Testing seven moments of three qubits

X, Y, Z are Pauli matrices. Does any state have these means?
  (a) ⟨X₃⟩ = −0.4, ⟨Z₂⟩ = −0.8, ⟨X₂Z₃⟩ = 0.4, ⟨Y₂Y₃⟩ = 0.6, ⟨Z₂X₃⟩ = 0.4, ⟨Y₁Y₂X₃⟩ = 0, ⟨Y₁Z₂Y₃⟩ = −0.4
  (b) ⟨X₃⟩ = −0.6, ⟨Z₂⟩ = −0.1, ⟨X₂Z₃⟩ = −0.1, ⟨Y₂Y₃⟩ = 0.6, ⟨Z₂X₃⟩ = −0.2, ⟨Y₁Y₂X₃⟩ = 0, ⟨Y₁Z₂Y₃⟩ = −0.9
  (c) ⟨X₃⟩ = −0.5, ⟨Z₂⟩ = 0, ⟨X₂Z₃⟩ = 0.3, ⟨Y₂Y₃⟩ = 1, ⟨Z₂X₃⟩ = 0.1, ⟨Y₁Y₂X₃⟩ = 0, ⟨Y₁Z₂Y₃⟩ = 0.3
  (d) ⟨X₃⟩ = 0.6, ⟨Z₂⟩ = −0.8, ⟨X₂Z₃⟩ = 0.2, ⟨Y₂Y₃⟩ = −0.1, ⟨Z₂X₃⟩ = −0.6, ⟨Y₁Y₂X₃⟩ = −0.3, ⟨Y₁Z₂Y₃⟩ = −0.7

(a) For A = x₁ + x₂·Z₂ + x₃·Z₂X₃ + x₄·iY₁Z₃ + x₅·Y₂Y₃ with real x, every state has ⟨A†A⟩ = xᵀMx ≥ 0. Here Mᵢⱼ is the real part of ⟨Oᵢ†Oⱼ⟩, for the operators O in A:
  M₁₁ = 1; M₁₂ = ⟨Z₂⟩; M₁₃ = ⟨Z₂X₃⟩; M₁₄ = 0; M₁₅ = ⟨Y₂Y₃⟩
  M₂₂ = 1; M₂₃ = ⟨X₃⟩; M₂₄ = 0; M₂₅ = 0
  M₃₃ = 1; M₃₄ = ⟨Y₁Z₂Y₃⟩; M₃₅ = ⟨X₂Z₃⟩
  M₄₄ = 1; M₄₅ = −⟨Y₁Y₂X₃⟩
  M₅₅ = 1
With the given numbers, M = [[1, −0.8, 0.4, 0, 0.6], [−0.8, 1, −0.4, 0, 0], [0.4, −0.4, 1, −0.4, 0.4], [0, 0, −0.4, 1, 0], [0.6, 0, 0.4, 0, 1]]. No principal 2 × 2 minor is negative. Completing squares,
  5xᵀMx = (1/5)(−2x₃ + 5x₄)² + (1/5)(−4x₁ + 5x₂ − 2x₃)² + (1/5)(3x₁ + 2x₃ + 5x₅)² + (1/65)(−4x₁ + 13x₃)² − (16/65)x₁².

The squared forms are independent, so a negative coefficient makes xᵀMx negative for some x, and no state has these means. For example, A = 3 + 3Z₂ + Z₂X₃ − 2Y₂Y₃ demands 23 + 18⟨Z₂⟩ + 6⟨Z₂X₃⟩ − 12⟨Y₂Y₃⟩ + 6⟨X₃⟩ − 4⟨X₂Z₃⟩ ≥ 0, but 23 + 18·(−0.8) + 6·0.4 − 12·0.6 + 6·(−0.4) − 4·0.4 = −0.2.

(b) With the given numbers, M = [[1, −0.1, −0.2, 0, 0.6], [−0.1, 1, −0.6, 0, 0], [−0.2, −0.6, 1, −0.9, −0.1], [0, 0, −0.9, 1, 0], [0.6, 0, −0.1, 0, 1]]. Completing squares,
  10xᵀMx = (1/10)(−9x₃ + 10x₄)² + (1/10)(−x₁ + 10x₂ − 6x₃)² + (1/10)(6x₁ − x₃ + 10x₅)² + (1/630)(63x₁ − 20x₃)² − (767/315)x₃².

No state has these means: A = 1 + Z₂ + 2Z₂X₃ + 2iY₁Z₃ demands 10 + 2⟨Z₂⟩ + 4⟨Z₂X₃⟩ + 4⟨X₃⟩ + 8⟨Y₁Z₂Y₃⟩ ≥ 0, but 10 + 2·(−0.1) + 4·(−0.2) + 4·(−0.6) + 8·(−0.9) = −0.6.

(c) With the given numbers, M = [[1, 0, 0.1, 0, 1], [0, 1, −0.5, 0, 0], [0.1, −0.5, 1, 0.3, 0.3], [0, 0, 0.3, 1, 0], [1, 0, 0.3, 0, 1]]. Completing squares,
  10xᵀMx = (5/2)(2x₂ − x₃)² + (1/10)(3x₃ + 10x₄)² + (1/10)(10x₁ + x₃ + 10x₅)² + (1/26)(13x₃ + 4x₅)² − (8/13)x₅².

No state has these means: A = 3 + Z₂X₃ − 3Y₂Y₃ demands 19 + 6⟨Z₂X₃⟩ − 18⟨Y₂Y₃⟩ − 6⟨X₂Z₃⟩ ≥ 0, but 19 + 6·0.1 − 18 − 6·0.3 = −0.2.

(d) With the given numbers, M = [[1, −0.8, −0.6, 0, −0.1], [−0.8, 1, 0.6, 0, 0], [−0.6, 0.6, 1, −0.7, 0.2], [0, 0, −0.7, 1, 0.3], [−0.1, 0, 0.2, 0.3, 1]]. Completing squares,
  10xᵀMx = (2/5)(−4x₁ + 5x₂ + 3x₃)² + (1/10)(−7x₃ + 10x₄ + 3x₅)² + (1/150)(−12x₁ + 15x₃ + 41x₅)² + (3/550)(22x₁ + 19x₅)² − (269/66)x₅².

No state has these means: A = 1 − Z₂ + 3Z₂X₃ + 2iY₁Z₃ − Y₂Y₃ demands 16 − 2⟨Z₂⟩ + 6⟨Z₂X₃⟩ − 2⟨Y₂Y₃⟩ − 6⟨X₃⟩ + 12⟨Y₁Z₂Y₃⟩ − 6⟨X₂Z₃⟩ + 4⟨Y₁Y₂X₃⟩ ≥ 0, but 16 − 2·(−0.8) + 6·(−0.6) − 2·(−0.1) − 6·0.6 + 12·(−0.7) − 6·0.2 + 4·(−0.3) = −0.2.